Two strictly correlated electrons in a dot of 16 squares

In the continuous plane, the density ρ is constant on unit squares, listed with their lowest corners: A (0,0) 0.1, B (3,0) 0.1, C (0,1) 0.1, D (1,1) 0.1, E (2,1) 0.1, F (3,1) 0.1, G (0,2) 0.2, H (1,2) 0.2, J (2,2) 0.1, K (3,2) 0.1, L (1,3) 0.1, M (2,3) 0.2, P (3,3) 0.2, Q (1,4) 0.1, R (1,5) 0.1, Y (2,5) 0.1. Pairs at distance d repel with w = 1/d. V is the least mean repulsion of any plan, a joint distribution of the 2 positions with density ρ.

Bounds on V are rounded outwards (lower ones down, upper ones up). Gaps come from the printed numbers.

With ∫rρ = (4.1, 5.5) and ∫r²ρ ≈ 29.93, the mean d² of a pair is at most about 2(29.93 − 47.06/2) = 12.8, which would need a fixed centre of mass. As w is falling and convex in d², V ≥ 0.279.

A plan on cell centres becomes a continuous one, with the same distances, when all particles slide together across their cells. This one gives V ≤ 0.329:
probability | cells | d² | repulsion, rounded
0.1 | AM | 13 | 0.277
0.1 | BH | 8 | 0.354
0.1 | CM | 8 | 0.354
0.1 | DP | 8 | 0.354
0.1 | EQ | 10 | 0.316
0.1 | FL | 8 | 0.354
0.1 | GK | 9 | 0.333
0.1 | GP | 10 | 0.316
0.1 | HY | 10 | 0.316
0.1 | JR | 10 | 0.316

For a lower bound, take any plan and round each coordinate up or down at random, independently and without bias, to a mesh of spacing h. That adds a variance of h²/6 on average, so if w″ ≤ κ the repulsion rises by at most κh²/6 for each pair and axis, or κh²/3 in all. Lowering 1/d to (3c² − d²)/(2c³) for d < c makes κ = 2/c³. Whatever the plan, each cell's weight goes equally to its corners, giving node occupations m. So for any potential u on the nodes, the rounded plan costs at least the mesh bound, Σmu + min(repulsion − Σu), minimized over all their configurations. For h = 1 and c = 3.2, with an optimal u rounded:
y = 0, x = 0, 1, 3, 4: m = 0.025, 0.025, 0.025, 0.025; u = 0.003, 0.033, 0.033, 0.014
y = 1, x = 0, 1, 2, 3, 4: m = 0.05, 0.075, 0.05, 0.075, 0.05; u = 0.044, 0.09, 0.114, 0.107, 0.061
y = 2, x = 0, 1, 2, 3, 4: m = 0.075, 0.15, 0.125, 0.1, 0.05; u = 0.083, 0.159, 0.196, 0.176, 0.1
y = 3, x = 0, 1, 2, 3, 4: m = 0.05, 0.125, 0.15, 0.15, 0.075; u = 0.093, 0.169, 0.211, 0.186, 0.11
y = 4, x = 1, 2, 3, 4: m = 0.05, 0.1, 0.1, 0.05; u = 0.124, 0.163, 0.14, 0.071
y = 5, x = 1, 2, 3: m = 0.05, 0.075, 0.025; u = 0.054, 0.089, 0.071
y = 6, x = 1, 2, 3: m = 0.025, 0.05, 0.025; u = 0, 0.007, 0
Rounded down, Σmu is 0.2501 and the minimum is 0.0461, with particles at (3, 1) and (2, 4).

Finer meshes, with upper bounds from sliding plans across cells of side h (the best of which stands for V in gap/V), give
h | nodes | c | mesh bound | κh²/3, rounded up | V ≥ | V ≤ | gap/V | time
1 | 29 | 3.2 | 0.296 | 0.021 | 0.275 | 0.329 | 17% | 0.02 s
1/2 | 89 | 3.1 | 0.3045 | 0.0056 | 0.2989 | 0.3159 | 5.4% | 0.04 s
1/3 | 181 | 3 | 0.3074 | 0.0028 | 0.3046 | 0.3137 | 2.9% | 0.08 s
1/4 | 305 | 3 | 0.3079 | 0.0016 | 0.3063 | 0.3130 | 2.1% | 0.2 s
1/6 | 649 | 2.9 | 0.3096 | 0.0008 | 0.3088 | 0.3124 | 1.2% | 0.8 s
1/8 | 1121 | 2.9 | 0.30976 | 0.00043 | 0.30933 | 0.31218 | 0.91% | 2 s

Averages over the finest plan (uncertified):
one electron in | its partner's position | distance
A, around (0.5, 0.5) | (2.4, 3.3) | 3.4
B, around (3.5, 0.5) | (1.8, 3.2) | 3.3
C, around (0.5, 1.5) | (3.0, 3.5) | 3.2
D, around (1.5, 1.5) | (2.5, 4.4) | 3.2
E, around (2.5, 1.5) | (1.6, 4.7) | 3.3
F, around (3.5, 1.5) | (1.2, 3.5) | 3.1
G, around (0.5, 2.5) | (3.4, 2.8) | 3.1
H, around (1.5, 2.5) | (3.3, 3.6) | 3.2
J, around (2.5, 2.5) | (0.9, 4.1) | 3.3
K, around (3.5, 2.5) | (0.5, 2.7) | 3.0
L, around (1.5, 3.5) | (3.4, 1.0) | 3.2
M, around (2.5, 3.5) | (1.0, 0.9) | 3.2
P, around (3.5, 3.5) | (0.8, 2.1) | 3.1
Q, around (1.5, 4.5) | (2.6, 1.5) | 3.3
R, around (1.5, 5.5) | (2.3, 2.2) | 3.5
Y, around (2.5, 5.5) | (1.7, 2.2) | 3.5